Ising model on the three-layer fcc(111) film, with J₁, J₁′, J₁″, J₃′ and h

The infinite three-layer fcc(111) film consists of the integer points (x, y, z) with x − y ≡ z mod 3 and z = 0, 2 (type A) or 1 (type B), with metric R² = x² + xy + y² + 2z². Each site has a spin σ = ±1, and H = Σ J σᵢσⱼ − Σ h σᵢ, counting each pair once, with couplings labelled by symmetry class.

class | R² | example | pairs per site
1 | 3 | (0,0,0) to (1,1,0), A–A | 2
1′ | 3 | (0,0,0) to (1,0,1), A–B | 2
1″ | 3 | (1,0,1) to (0,2,1), B–B | 1
3′ | 9 | (0,0,0) to (3,0,0), A–A, Δz = 0 | 2

Bound the ground-state energy per site, E₀, for (J₁, J₁′, J₁″, J₃′, h) = (−4, 1, 3, 1, 2), (6, 5, −6, −3, 3), (8, −4, 3, 3, 16) and (6, 6, 3, −1, 11).

With spatial averages M = ⟨σ⟩ and C = ⟨σᵢσⱼ⟩, the energy per site is E = 2J₁C₁ + 2J₁′C₁′ + J₁″C₁″ + 2J₃′C₃′ − (2/3)hM_A − (1/3)hM_B. An inequality that holds in every state of a small cluster can be averaged over all the cluster's symmetry images. That makes it a linear constraint on these moments in any configuration, periodic or not. Below, a, b, c, … are the values on a cluster's sites, in order, and brackets give the classes of their pairs. Each step adds a constraint that the last optimum violates, and minimizes E again. The steps were picked from a wider search, with the final certificate known.

For (−4, 1, 3, 1, 2), E = −(4/3)M_A − (2/3)M_B − 8C₁ + 2C₁′ + 3C₁″ + 2C₃′. Term by term, E ≥ −17 at the moments (M_A, M_B, C₁, C₁′, C₁″, C₃′) = (1, 1, 1, −1, −1, −1).
On the pair a (0,0,0), b (1,0,1) [types AB; in class 1′], L₁ = ⟨(1−a)(1−b)⟩ = 1 − M_A − M_B + C₁′ ≥ 0. It was −2 at the last optimum; now linear programming gives E ≥ −47/3 at (1, −1, 1, −1, −1, −1).
On (0,0,0), (3,0,0) [types AA; in class 3′], L₂ = ⟨(1−a)(1−b)⟩ = 1 − 2M_A + C₃′ ≥ 0. It was −2; now E ≥ −15 at (0, 0, 1, −1, −1, −1).
On the triangle a (0,0,0), b (3,0,0), c (1,1,0) [types AAA; ac, bc in class 1; ab in 3′], ⟨(a+b−c)²⟩ = 3 − 4C₁ + 2C₃′ ≥ 1, as the sum is odd, so L₃ = 1 − 2C₁ + C₃′ ≥ 0. It was −2; now E ≥ −35/3 at (1, −1, 1, −1, −1, 1).
On (1,0,1), (2,1,1), (0,2,1) [types BBB; all pairs in class 1″], (a+b+c)² ≥ 1 gives L₄ = 1 + 3C₁″ ≥ 0. It was −2; now E ≥ −29/3 at (1, −1, 1, −1, −1/3, 1).
On (0,0,0), (0,−1,1), (1,0,1) [types ABB; ab, ac in 1′; bc in 1″], (a+b+c)² ≥ 1 gives L₅ = 1 + 2C₁′ + C₁″ ≥ 0. It was −4/3; now E ≥ −79/9 at (1, −1/3, 1, −1/3, −1/3, 1).
The certificate is E + 79/9 = (2/3)L₁ + (1/3)L₂ + (5/3)L₃ + (7/9)L₄ + (2/3)L₅ + (14/3)(1 − C₁), in which no term is negative. From above, a search of periodic cells suggests σ = −1 only where 3x + z ≡ 1, 4 mod 9 (9-site cell). Per cell 0 of 18, 12 of 18, 6 of 9 and 0 of 18 pairs are antiparallel, which matches the optimum, so E₀ = −79/9.
Relative to the ordering energy (a uniformly random configuration’s energy minus this one’s), 79/9, the gap went 94%, 78%, 71%, 33%, 10%, 0, and dropping one constraint reopens it to 10% (L₁), 38% (L₃), 18% (L₄) or 10% (L₅). Dropping just L₂ costs nothing. For general couplings the multipliers are h/3 on L₁, h/6 on L₂, (12J₃′ − h)/6 on L₃, (6J₁″ + h − 6J₁′)/18 on L₄, (6J₁′ − h)/6 on L₅ and (h − 6J₁ − 12J₃′)/3 on (1 − C₁). Varying h alone, the proof holds for 0 ≤ h ≤ 6. Above 6 the structure is beaten by σ = −1 only where 3x + z ≡ 1 mod 9 (9-site cell), with moments (1, 1/3, 1, 1/3, −1/3, 1).

For (6, 5, −6, −3, 3), E = −2M_A − M_B + 12C₁ + 10C₁′ − 6C₁″ − 6C₃′. With L₁ to L₅, E ≥ −35 at (1, −1, −1, −1, 1, 1).
On (0,0,0), (1,1,0) [types AA; in class 1], L₆ = ⟨(1−a)(1−b)⟩ = 1 − 2M_A + C₁ ≥ 0. It was −2; now E ≥ −34 at (0, 0, −1, −1, 1, 1).
On (0,0,0), (1,1,0), (1,0,1) [types AAB; ab in 1; ac, bc in 1′], (a+b+c)² ≥ 1 gives L₇ = 1 + C₁ + 2C₁′ ≥ 0. It was −2; now E ≥ −25 at (0, 1, −1, 0, 1, 1).
On (2,−1,0), (0,0,0), (1,1,0) [types AAA; all pairs in class 1], (a+b+c)² ≥ 1 gives L₈ = 1 + 3C₁ ≥ 0. It was −2; now E ≥ −61/3 at (1/3, 1/3, −1/3, −1/3, 1, 1).
On the regular tetrahedron a (2,−1,0), b (0,0,0), c (1,1,0), d (1,0,1) [types AAAB; ab, ac, bc in 1; ad, bd, cd in 1′], ⟨(a+b+c+d−1)²⟩ = 5 − 6M_A − 2M_B + 6C₁ + 6C₁′ ≥ 1, so L₉ = 2 − 3M_A − M_B + 3C₁ + 3C₁′ ≥ 0. It was −4/3; now E ≥ −59/3 at (−1/3, 1, −1/3, −1/3, 1, 1).
The certificate is E + 59/3 = 4L₇ + 2L₈ + (2/3)L₉ + (1/3)(1 − M_B) + 6(1 − C₁″) + 6(1 − C₃′). Take σ = −1 only where 3x + z ≡ 0, 2, 5, 6 mod 9 (9-site cell). Per cell 12 of 18, 12 of 18, 0 of 9 and 0 of 18 pairs are antiparallel, which matches the optimum, so E₀ = −59/3.
Relative to the ordering energy, 59/3, the gap went 78%, 73%, 27%, 3.4%, 0, and dropping one constraint reopens it to 27% (L₇), 20% (L₈) or 3.4% (L₉). The simpler choice of σ = +1 on type A and σ = −1 on type B has moments (1, −1, 1, −1, 1, 1), so the certificate's nonzero terms are L₈ = 4 and 1 − M_B = 2, and it lies 2·4 + (1/3)·2 = 26/3 above the lower bound.

For (8, −4, 3, 3, 16), E = −(32/3)M_A − (16/3)M_B + 16C₁ − 8C₁′ + 3C₁″ + 6C₃′. With L₁ to L₉, E ≥ −77/3 at (0, 1, −1/3, 1, −1/3, −1).
On (1,0,1), (0,2,1) [types BB; in class 1″], L₁₀ = ⟨(1−a)(1−b)⟩ = 1 − 2M_B + C₁″ ≥ 0. It was −4/3; now E ≥ −199/9 at (0, 1/3, −1/3, 1, −1/3, −1).
On the sites of L₇, (a+b−c)² ≥ 1 gives L₁₁ = 1 + C₁ − 2C₁′ ≥ 0. It was −4/3; now E ≥ −151/9 at (0, 1/3, −1/3, 1/3, −1/3, −1).
On the rhombus a (2,−1,0), b (0,0,0), c (3,0,0), d (1,1,0) [types AAAA; ab, ac, ad, bd, cd in 1; bc in 3′], ⟨(a+b+c+d−1)²⟩ = 5 − 8M_A + 10C₁ + 2C₃′ ≥ 1, so L₁₂ = 2 − 4M_A + 5C₁ + C₃′ ≥ 0. It was −2/3; now E ≥ −683/45 at (0, 1/3, −1/5, 2/5, −1/3, −1).
On the centred triangle a (0,0,0), b (3,0,0), c (1,1,0), d (0,3,0) [types AAAA; ac, bc, cd in 1; ab, ad, bd in 3′], ⟨(a+b+c+d−1)²⟩ = 5 − 8M_A + 6C₁ + 6C₃′ ≥ 1, so L₁₃ = 2 − 4M_A + 3C₁ + 3C₃′ ≥ 0. It was −8/5; now E ≥ −115/9 at (0, 1/3, −1/3, 1/3, −1/3, −1/3).
On the regular tetrahedron a (0,0,0), b (0,−1,1), c (1,0,1), d (−1,1,1) [types ABBB; ab, ac, ad in 1′; bc, bd, cd in 1″], ⟨(b+c+d−a−1)²⟩ = 5 + 2M_A − 6M_B − 6C₁′ + 6C₁″ ≥ 1, so L₁₄ = 2 + M_A − 3M_B − 3C₁′ + 3C₁″ ≥ 0. It was −1; now E ≥ −113/9 at (0, 2/3, −1/3, 1/3, 1/3, −1/3).
On a (2,−1,0), b (0,0,0), c (3,0,0), d (1,1,0), e (1,0,1) [types AAAAB], add these lines, whose means follow the arrows:
  −c → −M_A
  −e → −M_B
  ab + ac + ad + bd + cd → 5C₁
  −(ae + be + de) → −3C₁′
  bc → C₃′
Over 2⁵ states the least sum is −3, so L₁₅ = 3 − M_A − M_B + 5C₁ − 3C₁′ + C₃′ ≥ 0. It was −2/3; now E ≥ −109/9 at (1/3, 2/3, −1/9, 4/9, 1/3, −1/9).
The certificate is E + 109/9 = (5/3)L₁₀ + (7/3)L₁₁ + (5/4)L₁₂ + (49/36)L₁₃ + (4/9)L₁₄ + (2/3)L₁₅. Take σ = −1 only where 4x − y ≡ 0, 1, 2, 6, 14 mod 18 (18-site cell). Per cell 20 of 36, 10 of 36, 6 of 18 and 20 of 36 pairs are antiparallel, which matches the optimum, so E₀ = −109/9.
Relative to the ordering energy, 109/9, the gap went 112%, 83%, 39%, 25%, 5.5%, 3.7%, 0, and dropping one constraint reopens it to 4.6% (L₁₀), 3.2% (L₁₁), 4.9% (L₁₂), 9.0% (L₁₃), 3.7% (L₁₄) or 3.7% (L₁₅). As C₁′ = 4/9 − (1/6)L₁₀ − (5/6)L₁₁ + (1/24)L₁₂ − (5/72)L₁₃ + (1/18)L₁₄ + (1/6)L₁₅, any configuration within ε of E₀ has 4/9 − (5/14)ε ≤ C₁′ ≤ 4/9 + (1/4)ε.

For (6, 6, 3, −1, 11), E = −(22/3)M_A − (11/3)M_B + 12C₁ + 12C₁′ + 3C₁″ − 2C₃′. With L₁ to L₁₅, E ≥ −308/27 at (−1/9, 1/3, −1/3, −1/3, −1/3, 1).
On a (0,0,0), b (1,1,0), c (−1,2,0), d (0,3,0), e (1,0,1), f (−1,1,1), g (0,2,1) [types AAAABBB], add:
  −(a + b + c) → −3M_A
  −(e + f + g) → −3M_B
  ab + ac + bc → 3C₁
  3dg + ae + af + be + bg + cf + cg → 9C₁′
  ef + eg + fg → 3C₁″
  −3ad → −3C₃′
  bf + ce − 2ag → 0, in a further class 2, with R² = 6
Over 2⁷ states the least sum is −6, so L₁₆ = 2 − M_A − M_B + C₁ + 3C₁′ + C₁″ − C₃′ ≥ 0. It was −8/9; now E ≥ −88/9 at (1/3, −1, −1/3, −1/3, −1/3, 1).
On the sites of L₁₄, ⟨(a+b+c+d+1)²⟩ = 5 + 2M_A + 6M_B + 6C₁′ + 6C₁″ ≥ 1, so L₁₇ = 2 + M_A + 3M_B + 3C₁′ + 3C₁″ ≥ 0. It was −8/3; now E ≥ −29/3 at (0, 0, −1/3, −1/3, −1/3, 1/3).
The certificate is E + 29/3 = (7/24)L₄ + (1/4)L₇ + (35/24)L₈ + (43/24)L₉ + 2L₁₆ + (1/24)L₁₇. Take σ = −1 only where y + 2z ≡ 0, 1 mod 4 (12-site cell). Per cell 16 of 24, 16 of 24, 8 of 12 and 8 of 24 pairs are antiparallel, which matches the optimum, so E₀ = −29/3.
Relative to the ordering energy, 29/3, the gap went 18%, 1.1%, 0, and dropping one constraint reopens it to 2.5% (L₄), 21% (L₈), 11% (L₉), 18% (L₁₆) or 1.1% (L₁₇). Dropping just L₇ costs nothing. The simpler choice of σ = −1 only where 3x + z ≡ 0, 4, 5, 7 mod 9 (9-site cell) has moments (1/3, −1/3, −1/3, −1/9, −1/3, 1), so the certificate's nonzero term is L₇ = 4/9, and it lies (1/4)·(4/9) = 1/9 above the lower bound.

The searches whose results were kept took 0.7 s.